Two qubits with XX coupling, and one mode with tilted coupling

With Pauli matrices X, Y, Z and an untruncated oscillator a, in units of a's quantum,
H = 0.25(Z₁ + Z₂) + 0.5X₁X₂ + a†a + (X₂ + 0.5Z₂)(a + a†).
Bound the ground energy E from below, by sums of squares and by constraints on the ground state's moments.

Bounds are rounded outwards (lower ones down, upper ones up). Gaps and percentages come from the printed numbers, unless stated otherwise.

H is real. A Ritz state with up to 12 quanta gives E ≤ −1.8777566, which is S ≈ 1.17 below the uncoupled level at −0.707. Dropping the square A†A with A = X₂ + 0.5Z₂ + a leaves −1.25 + 0.25(Z₁ + Z₂) + 0.5X₁X₂, so E ≥ −1.9572, a gap of 0.068 S.

Any other squares A†A may be dropped too, if what remains acts on the qubits alone. Letting A combine a, a† and qubit operators of the same symmetry gives −1.8872, closing 88% of that gap. Further terms in A, the best pair first, with the runners-up in brackets:
X₂a and X₂a†: −1.8819, 95% closed (in their place, the pair with Z₁X₂a would reach about −1.8838 and that with Y₁Y₂a −1.8842).
iX₁Y₂a and iX₁Y₂a†: −1.8793, 98% closed (in their place, the pair with X₁Z₂a would reach about −1.8793 and that with Y₁Y₂a −1.8806).

Allowing every A that is linear in the oscillator is the same as minimizing ⟨H⟩ over moments of degree 2 with all ⟨A†A⟩ ≥ 0, and gives −1.8791. An eigenstate also has ⟨[H, O]⟩ = 0, which that optimum violates. Of the most violated cases, these four gain most, with shares from unrounded bounds:
[H, Z₁a] = −Z₁X₂ − 0.5Z₁Z₂ − Z₁a − iY₁X₂a has the mean 0.012. Imposed alone, it closes 19% of what is left.
[H, Z₁Z₂a] = −0.5Z₁ − iZ₁Y₂ − Z₁Z₂a − 2i(Z₁Y₂a² + Z₁Y₂a†a) has the mean −0.030. Imposed alone, it closes 13% of what is left.
[H, iY₁a†a] = i(Y₁X₂a − Y₁X₂a†) + 0.5i(Y₁Z₂a − Y₁Z₂a†) + 0.5X₁a†a − Z₁X₂a†a has the mean −0.031. Imposed alone, it closes 10% of what is left.
[H, Y₁Y₂a] = −0.5iY₁X₂ + iY₁Z₂ − 0.5i(X₁Y₂a + Y₁X₂a) − Y₁Y₂a − i(Y₁X₂a² + Y₁X₂a†a) + 2i(Y₁Z₂a² + Y₁Z₂a†a) has the mean −0.028. Imposed alone, it closes 8.8% of what is left.
A ground state has ⟨O†[H, O]⟩ ≥ 0 as well, since O cannot lower its energy. One case limits the fourth moment:
O = a²: ⟨2X₂a†²a + Z₂a†²a + 2a†²a²⟩ ≤ 0.

In the table O runs over the products whose commutator fits the degree, and ⟨Oᵢ†[H, Oⱼ]⟩ is a positive matrix.
constraints | moments | lower bound | gap/S | time
degree 2: squares | 51 | −1.8791 | 0.0011 | 10 ms
and [H, O] | 51 | −1.877785 | 2.4e-5 | 20 ms
and O†[H, O] | 51 | −1.877770 | 1.1e-5 | 30 ms
degree 4: squares alone | 125 | −1.8791 | 0.0011 | 40 ms
and O†[H, O] for O = a² | 125 | −1.87797 | 1.8e-4 | 30 ms
and [H, O] | 125 | −1.877769 | 1.1e-5 | 40 ms
and O†[H, O] | 125 | −1.8777598* | 2.7e-6 | 0.1 s
*Proved, but the solver was too inaccurate to tell whether these constraints give more.
Squares of degree 4 alone gain nothing, as their quartic terms cannot cancel. The solver's residuals are bounded with the ground state's ‖aᵏψ‖ ≤ 1.5ᵏ, which follows from taking those powers for O. Maximizing ⟨H⟩ under the last row's constraints gives E ≤ −1.877744 with no trial state.

With ⟨H⟩ held below the Ritz bound, the sixth row encloses these moments of the equal mixture of ground states:
moment | first row's optimum (uncertified) | proved
⟨Z₁⟩ | −0.518 | [−0.5108, −0.5101]
⟨Z₂⟩ | −0.467 | [−0.4642, −0.4638]
⟨X₁X₂⟩ | −0.771 | [−0.7748, −0.7744]
⟨X₂a⟩ | −0.988 | [−0.9890, −0.9885]
⟨Z₂a⟩ | −0.509 | [−0.5112, −0.5107]
⟨a²⟩ | 1.243 | [1.2439, 1.2446]
⟨a†a⟩ | 1.238 | [1.241, 1.243]